The bottom of a frustrated band on an infinite zigzag ladder

The operator cᵢ† puts a particle on site i. H is the sum of h over all shifts of the site numbers by multiples of 2. Enclose the lowest one-particle energy E₀ for
  (a) h = (−c₁†c₂ + 2c₁†c₃ − 2c₂†c₃ − c₂†c₄ + h.c.) + c₁†c₁ + c₂†c₂
  (b) h = (c₁†c₂ + c₁†c₃ + c₂†c₃ + c₂†c₄ + h.c.) − c₁†c₁ − c₂†c₂
  (c) h = (c₁†c₂ + c₁†c₃ + c₂†c₃ + c₂†c₄ + h.c.)
  (d) h = (2c₁†c₂ + c₁†c₃ − 2c₂†c₃ − 2c₂†c₄ + h.c.) − c₁†c₁ + 2c₂†c₂

Bounds are rounded outwards (lower ones down, upper ones up). Percentages come from the rounded numbers as printed.

(a) For amplitudes that gain a phase z = exp(ik) per cell, H becomes
  [1 + 2z + 2z⁻¹, −1 − 2z⁻¹]
  [−1 − 2z, 1 − z − z⁻¹]
Making every hopping negative can only lower E₀, as replacing ψ by |ψ| shows. The least ratio Hψ/ψ of any positive ψ is then a lower bound (Barta). With all hoppings negative and z = 1, (7, 5) goes to (−36, −26), so E₀ ≥ −26/5 = −5.2.

With the true signs, and x = cos k in [−1, 1], the leading minors of H + 3.2 are
  4x + 4.2 ≥ 0.2, least at x = −1
  −8x² + 4.4x + 12.64 ≥ 0.24, least at x = −1
The last is never negative and the others are positive, so by Sylvester's criterion E₀ ≥ −3.2. But det(H + 3.1) = −8x² + 4.2x + 11.81 is −0.39 at x = −1, so a level lies below −3.1.

Hence −3.2 ≤ E₀ ≤ −3.1, a gap of 2.4% of the upper bound's depth below the spectrum's mean (at 1). Numerically (uncertified) E₀ ≈ −3.1623, so the upper bound has 62% of the slack.

(b) Now H(z) is
  [−1 + z + z⁻¹, 1 + z⁻¹]
  [1 + z, −1 + z + z⁻¹]
With all hoppings negative and z = 1, (1, 1) goes to (−5, −5), so E₀ ≥ −5.

With the true signs, the leading minors of H + 3.3 are
  2x + 2.3 ≥ 0.3, least at x = −1
  4x² + 7.2x + 3.29 ≥ 0.05, least at x = −0.9
So E₀ ≥ −3.3. But det(H + 3.2) = 4x² + 6.8x + 2.84 is −0.04 at x = −0.8, so a level lies below −3.2.

Hence −3.3 ≤ E₀ ≤ −3.2, a gap of 4.5% of the upper bound's depth below the spectrum's mean (at −1). Numerically E₀ ≈ −3.2500, so the lower bound has 50% of the slack.

(c) Now H(z) is
  [z + z⁻¹, 1 + z⁻¹]
  [1 + z, z + z⁻¹]
With all hoppings negative and z = 1, (1, 1) goes to (−4, −4), so E₀ ≥ −4.

With the true signs, the leading minors of H + 2.3 are
  2x + 2.3 ≥ 0.3, least at x = −1
  4x² + 7.2x + 3.29 ≥ 0.05, least at x = −0.9
So E₀ ≥ −2.3. But det(H + 2.2) = 4x² + 6.8x + 2.84 is −0.04 at x = −0.8, so a level lies below −2.2.

Hence −2.3 ≤ E₀ ≤ −2.2, a gap of 4.5% of the upper bound's depth below the spectrum's mean (at 0). Numerically E₀ ≈ −2.2500, so the lower bound has 50% of the slack.

(d) Now H(z) is
  [−1 + z + z⁻¹, 2 − 2z⁻¹]
  [2 − 2z, 2 − 2z − 2z⁻¹]
With all hoppings negative and z = 1, (9, 8) goes to (−59, −52), so E₀ ≥ −59/9 ≥ −6.56.

With the true signs, the leading minors of H + 4.6 are
  2x + 3.6 ≥ 1.6, least at x = −1
  −8x² + 6.8x + 15.76 ≥ 0.96, least at x = −1
So E₀ ≥ −4.6. But det(H + 4.5) = −8x² + 7x + 14.75 is −0.25 at x = −1, so a level lies below −4.5.

Hence −4.6 ≤ E₀ ≤ −4.5, a gap of 2.0% of the upper bound's depth below the spectrum's mean (at 1/2). Numerically E₀ ≈ −4.5208, so the lower bound has 79% of the slack.